A lower bound worked in full for H₂NSe with N–Se at 3.6 Å, (3e, 3o)

The model geometry is planar C2v, with these bond lengths in Å: N–Se 1.78; each N–H 1.01. Angle: H1–N–H2 117°. From there N–Se is set to 3.6 Å, the pieces moving rigidly. H is the Coulomb Hamiltonian of 3 electrons in the 3 natural orbitals of a ²B₁ CASSCF/cc-pVDZ solution, with 20 inner orbitals (10 a₁, 1 a₂, 4 b₁, 5 b₂) kept full.

Orbitals (C2v labels; main atomic weights):
1 (a₁): σ(N–Se); Se 4p 50%, N 2p 41%
2 (b₁): Se 4pπ
3 (a₁): σ*(N–Se); Se 4p 50%, N 2p 41%

With E_pq = Σ_σ a†_pσ a_qσ, and leaving out the constant energy of the nuclei and inner orbitals, H = Σ h_pq E_pq + ½ Σ (pq|rs)(E_pq E_rs − δ_qr E_ps). The integrals below, rounded to whole millihartrees (mEh), define this finite model, whose lower bounds say nothing about the continuum. Those not related to them by permutation symmetry are zero.
h₁₁ = −939, h₂₂ = −943, h₃₃ = −907, h₁₃ = −33
(11|11) = 360, (22|22) = 434, (33|33) = 370, (11|22) = 265, (11|33) = 364, (22|33) = 272
(12|12) = 12, (13|13) = 198, (23|23) = 13
(11|13) = −65, (12|23) = 12, (13|22) = 116, (13|33) = −63

Enclose its lowest doublet energy E by a trial state and a certificate short enough to check.

Energy bounds are rounded outwards (lower ones down, upper ones up), and floors on eigenvalues and the certificate's constant are rounded down. Gaps come from the printed energies.

The determinant Φ with occupations |210⟩ has E₀ = 2h₁₁ + h₂₂ + (11|11) + 2(11|22) − (12|12) = −1943. These orthogonal functions have its spin:
E₃₁²Φ/2, with coupling to Φ (13|13) = 198, lies −2h₁₁ + 2h₃₃ − (11|11) + (33|33) − 2(11|22) + 2(22|33) + (12|12) − (23|23) = 87 above it
E₃₂E₂₁Φ, with squared norm 2 and coupling to Φ h₁₃ + (11|13) + (12|23) + (13|22) = 30
On Φ and these, H − E₀ has the lower triangle [0; 198, 87; 30, −4, −74]. The coefficients 1, −0.8, −0.13 give E ≤ −1943 − 271.0026/1.6738 ≤ −2104.90. Full CI, which is numerically exact, gives E ≤ −2113.027, so the correlation energy E₀ − E is 170.027 mEh.

On 3 electrons, H is a sum over pairs of K = (h + h′)/2 + v, where h and h′ act on the pair's two electrons and v is their repulsion. A doublet has on average 1.5 singlet and 1.5 triplet pairs. Each costs at least K's lowest eigenvalue for its spin (the D condition). The normalized pair 11 has 2×(−939)/2 + 360 = −579.0, and 12 has (−939 − 943)/2 + 265 ± 12. Here are K's blocks, as rounded lower triangles, each with a floor on its eigenvalues that was proved by exact elimination.
Singlet 11, 13, 22, 33: [−579.0; −115.3, −361.0; 12.0, 17.0, −509.0; 198.0, −112.4, 13.0, −537.0] ≥ −757.5
Singlet 12, 23: [−664.0; 111.5, −640.0] ≥ −764.2
Triplet 12, 23: [−688.0; −87.5, −666.0] ≥ −765.2
Triplet 13: −757.0
So E ≥ −1.5×764.2 − 1.5×765.2 = −2294.1, a gap of 106% of the correlation energy.

Holes give the Q condition. The full shell has the Fock elements F₁₁ = −939 + 360 + 2×265 − 12 + 2×364 − 198 = 469, F₂₂ = −943 + 434 + 2×265 − 12 + 2×272 − 13 = 540, F₃₃ = −907 + 370 + 2×364 − 198 + 2×272 − 13 = 524 and F₁₃ = 59, and the energy tr(h + F) = −1256. Its 3 holes have −F for h and the same repulsion, and form 1.5 singlet and 1.5 triplet pairs.
Singlet 11, 13, 22, 33: [−109.0; −133.6, 65.5; 12.0, 17.0, −106.0; 198.0, −130.8, 13.0, −154.0] ≥ −331.1
Singlet 12, 23: [−227.5; 98.5, −247.0] ≥ −336.3
Triplet 12, 23: [−251.5; −74.5, −273.0] ≥ −337.6
Triplet 13: −330.5
So E ≥ −1256 − 1.5×336.3 − 1.5×337.6 ≥ −2266.9, a gap of 90%.

Subtracting squares first does better. Let γ_pq = ⟨E_pq⟩ and Γ_pq,rs = Σ_στ ⟨a†_pσ a†_qτ a_sτ a_rσ⟩ = Γ_qp,sr = Γ_rs,pq in a real state, so that ⟨H⟩ = Σ h_pq γ_pq + ½ Σ (pr|qs) Γ_pq,rs. ‖B‖² is ⟨B†B⟩ summed over any spin components, and P†_pq = a†_p↑a†_q↓ + a†_q↑a†_p↓ (one term if p = q).
s₁ = ‖P†₁₁ + 0.8P†₃₃ − 0.79P†₁₃‖² = 2.8882 − 1.6241γ₁₁ − 1.2641γ₃₃ + 2.844γ₁₃ + 0.5Γ₁₁,₁₁ + 0.6241Γ₁₃,₁₃ + 0.6241Γ₁₃,₃₁ + 0.32Γ₃₃,₃₃ − 1.58Γ₁₁,₁₃ + 0.8Γ₁₁,₃₃ − 1.264Γ₁₃,₃₃
s₂ = ‖P†₂₂‖² = 1 − γ₂₂ + 0.5Γ₂₂,₂₂

In ⟨H⟩ − 123.1s₁ − 8.4s₂, these coefficients change:
constant: −2.8882×123.1 − 8.4 ≥ −363.94
γ₁₁: −939 + 1.6241×123.1 ≈ −739.07
γ₂₂: −943 + 8.4 = −934.6
γ₃₃: −907 + 1.2641×123.1 ≈ −751.39
γ₁₃: −66 − 2.844×123.1 ≈ −416.1
Γ₁₁,₁₁: 180 − 0.5×123.1 = 118.45
Γ₁₃,₁₃: 364 − 0.6241×123.1 ≈ 287.17
Γ₁₃,₃₁: 198 − 0.6241×123.1 ≈ 121.17
Γ₂₂,₂₂: 217 − 0.5×8.4 = 212.8
Γ₃₃,₃₃: 185 − 0.32×123.1 ≈ 145.61
Γ₁₁,₁₃: −130 + 1.58×123.1 ≈ 64.5
Γ₁₁,₃₃: 198 − 0.8×123.1 = 99.52
Γ₁₃,₃₃: −126 + 1.264×123.1 ≈ 29.6
Sharing each, unrounded, among its equal moments gives new integrals, and a new K.
Singlet 11, 13, 22, 33: [−502.17; −101.51, −336.88; 12.00, 16.97, −509.00; 99.52, −126.18, 13.00, −460.17] ≥ −582.91
Singlet 12, 23: [−559.84; 23.98, −557.99] ≥ −582.92
Triplet 12, 23: [−583.84; 0.02, −583.99] ≥ −584.00
Triplet 13: at least −579.24
So E ≥ −363.94 − 1.5×582.92 − 1.5×584.00 = −2114.32, a gap of 0.76%, and with the short trial state −2114.32 ≤ E ≤ −2104.90.

What each square buys, with the weights optimized afresh each time:
square | E ≥ with those up to it | E ≥ with all but it
s₁ | −2118.5 | −2287.4
s₂ | −2114.3 | −2118.5

A semidefinite program over all squares of aa, a†a† and a†a (DQG) certifies −2113.945 (a gap of 0.54%, in 0.01 s). Adding T1 and T2′, the sums of two squares of cubic operators whose three-electron terms cancel, gives −2113.028 (exact but for rounding).